Lehmann's bounds on three ¹A₁ levels of two electrons on charges 1, 3/2, 1 and 1 (60° rhombus, R = 2 bohr)

Two electrons move in the continuum around fixed point charges: X(1), X(2), X(3) and X(4) go round a rhombus of side R, whose angle at X(1) is 60°, where R = 2. In atomic units Ĥ = h₁ + h₂ + 1/r₁₂, with h = −∇²/2 − 1/r_X(1) − (3/2)/r_X(2) − 1/r_X(3) − 1/r_X(4). Energies omit the Coulomb energy among the centres, 2·1/2 + 3·(3/2)/2 + 1/3.464 ≈ 3.539. The point group is C2v, with X(1) at (0, 1.73, −0.11), X(2) at (0, 0, 0.89), X(3) at (0, −1.73, −0.11) and X(4) at (0, 0, −1.11). In the sector ¹A₁ (totally symmetric), the levels are E₀ ≤ E₁ ≤ …, with each multiplet counted once. Enclose the lowest few together.

Energy bounds are rounded outwards (lower ones and ρ down, upper ones up), and certified gaps are rounded up. Heights above E₀ and their percentages come from the printed bounds.

The states of h below −0.514 are counted by the eigenvalues above 1 of its Birman–Schwinger kernel. Expanding that in 1540 Sturmians, with a bound on the rest, shows that eigenvalue number 29 is at most 0.967, so there are only 28: 12×a₁ + 7×b₂ + 6×b₁ + 3×a₂. Gaussian orbitals |i⟩ approximate those, and 2×b₁ + 4×a₁ + 2×b₂ + a₂ more allow for correlation. Bounds on their residuals prove h ≥ Σ eᵢ|i⟩⟨i| − 0.514(1 − P), where P projects on all 37. These are the main ones used below, with their radius about the centre of charge, their mean inverse distance from each kind of centre (which shows where they sit) and their e:

orbital | √⟨r²⟩ | ⟨1/r_X(1)⟩ | ⟨1/r_X(2)⟩ | ⟨1/r_X(4)⟩ | e
1a₁ | 1.28 | 0.56 | 1.31 | 0.66 | −2.7355
2a₁ | 1.66 | 0.52 | 0.87 | 0.98 | −1.9969
1b₂ | 1.94 | 0.78 | 0.55 | 0.52 | −1.9304
3a₁ | 2.27 | 0.70 | 0.52 | 0.63 | −1.4865
4a₁ | 2.9 | 0.38 | 0.49 | 0.43 | −1.1570
5a₁ | 3.0 | 0.36 | 0.45 | 0.41 | −0.9773

Without repulsion a configuration has its bare energy, the sum of its e. A state with an electron outside P is only known to lie above −2.7355 − 0.514 = −3.2495, a ceiling on every bound from these orbitals. Bazley's projection restores part of the repulsion: by Cauchy–Schwarz, 1/r₁₂ is at least the operator that is (Q r₁₂ Q)⁻¹ on a set Q of configurations and 0 elsewhere, so that replacement lowers every level.

Alone in Q, a configuration is lifted by 1/⟨r₁₂⟩, which is less than its true ⟨1/r₁₂⟩, while the others stay at their bare energies. The lowest few are:

sector | configuration | bare | ⟨r₁₂⟩ | bare + 1/⟨r₁₂⟩ | ⟨1/r₁₂⟩
¹A₁ | (1a₁)² | −2.7355 − 2.7355 = −5.4710 | 1.566 | −4.83 | 0.852
¹A₁ | 1a₁ 2a₁ | −2.7355 − 1.9969 = −4.7324 | 1.696 | −4.14 | 0.822
¹A₁ | 1a₁ 3a₁ | −2.7355 − 1.4865 = −4.2220 | 2.403 | −3.81 | 0.555
¹A₁ | (2a₁)² | −1.9969 − 1.9969 = −3.9938 | 2.083 | −3.51 | 0.662
¹A₁ | 1a₁ 4a₁ | −2.7355 − 1.1570 = −3.8925 | 2.826 | −3.54 | 0.483
¹A₁ | (1b₂)² | −1.9304 − 1.9304 = −3.8608 | 2.462 | −3.45 | 0.587
¹A₁ | 1a₁ 5a₁ | −2.7355 − 0.9773 = −3.7128 | 3.068 | −3.39 | 0.426

That projection supplies a ρ ≤ Eₙ. Take the lowest n Ritz functions ψ of K correlated Gaussians, with upper bounds λ and residuals r = (Ĥ − λ)ψ. If their matrix of (Ĥ − x)(Ĥ − ρ) has k negative eigenvalues, then at least k levels lie between x and ρ, so Eₙ₋ₖ > x. That is Lehmann's bound. Even with half its kinetic energy, h is certified to stay above −4.1. So with T the electrons' kinetic energy and any s > 0, Ĥ + c ≥ (T + s)/2 for c = 8.2 + s/2. Dividing the product by Ĥ + c gives a weighted bound, in which (ρ + c)μ takes the place of ‖r‖² when x is near λ, for a certified μ ≥ 2⟨r|(T + s)⁻¹|r⟩. For comparison, "one by one" estimates the gap from applying that to single functions from the top down, each taking as its ρ the better of the result for the level above and Bazley's bound on it.

¹A₁ has 16·17/2 (a₁⊗a₁) + 9·10/2 (b₂⊗b₂) + 8·9/2 (b₁⊗b₁) + 4·5/2 (a₂⊗a₂) = 227 configurations. With Q made from the lowest orbitals:

orbitals | size of Q | E₀ ≥ | E₁ ≥ | E₂ ≥ | E₃ ≥
1 | 1 | −4.8325 | −4.7324 | −4.2220 | −3.9938
2 | 3 | −4.8193 | −4.2220 | −4.1053 | −3.8925
3 | 4 | −4.8123 | −4.2220 | −4.1043 | −3.8925
4 | 7 | −4.8046 | −4.0959 | −3.8925 | −3.7968
6 | 12 | −4.7933 | −4.0951 | −3.7953 | −3.7128
9 | 20 | −4.7916 | −4.0836 | −3.7950 | −3.6780
13 | 34 | −4.7879 | −4.0731 | −3.7938 | −3.5331
28 | 133 | −4.7826 | −4.0651 | −3.7846 | −3.5248
32 | 175 | −4.7683 | −4.0606 | −3.7721 | −3.5146
37 | 227 | −4.7607 | −4.0350 | −3.7697 | −3.5105

Take n = 3, ρ = −3.511, s = 2 and c = 9.2. In brackets is each Ritz value's gap to its weighted lower bound, with both rounded outwards:

K | λ₀ | λ₁ | λ₂ | seconds
6 | −4.645 (2.532) | −3.876 (1.758) | −3.606 (1.646) | 0.5
12 | −4.700 (0.697) | −3.936 (1.078) | −3.698 (1.151) | 1
24 | −4.724 (0.093) | −3.976 (0.521) | −3.734 (0.596) | 2.0
48 | −4.731 (0.025) | −3.990 (0.088) | −3.749 (0.192) | 5.1
96 | −4.7332 (0.0044) | −3.993 (0.018) | −3.752 (0.037) | 17
192 | −4.73355 (0.00064) | −3.9940 (0.0028) | −3.7533 (0.0056) | 57

At K = 192, the certified gaps compare with the estimates from the matrix's diagonal alone:

level | ‖r‖²/(ρ − λ) | unweighted gap | μ(ρ + c)/(ρ − λ) | weighted gap | one by one
E₀ | 0.112/1.22255 ≈ 0.092 | 0.093 | 0.000136·5.689/1.22255 ≈ 0.00063 | 0.00064 | 0.00096
E₁ | 0.126/0.4830 ≈ 0.26 | 0.36 | 0.000225·5.689/0.4830 ≈ 0.0027 | 0.0028 | 0.0052
E₂ | 0.143/0.2423 ≈ 0.59 | 0.50 | 0.000235·5.689/0.2423 ≈ 0.0055 | 0.0056 | 0.0055

level | leading configurations (uncertified) | best enclosure | height above E₀
E₀ | (1a₁)² 92% | [−4.73419, −4.73355] | —
E₁ | 1a₁ 2a₁ 86% | [−3.9968, −3.9940] | [0.73675, 0.74019] (±0.23%)
E₂ | 1a₁ 3a₁ 81%, (1b₂)² 7% | [−3.7589, −3.7533] | [0.97465, 0.98089] (±0.32%)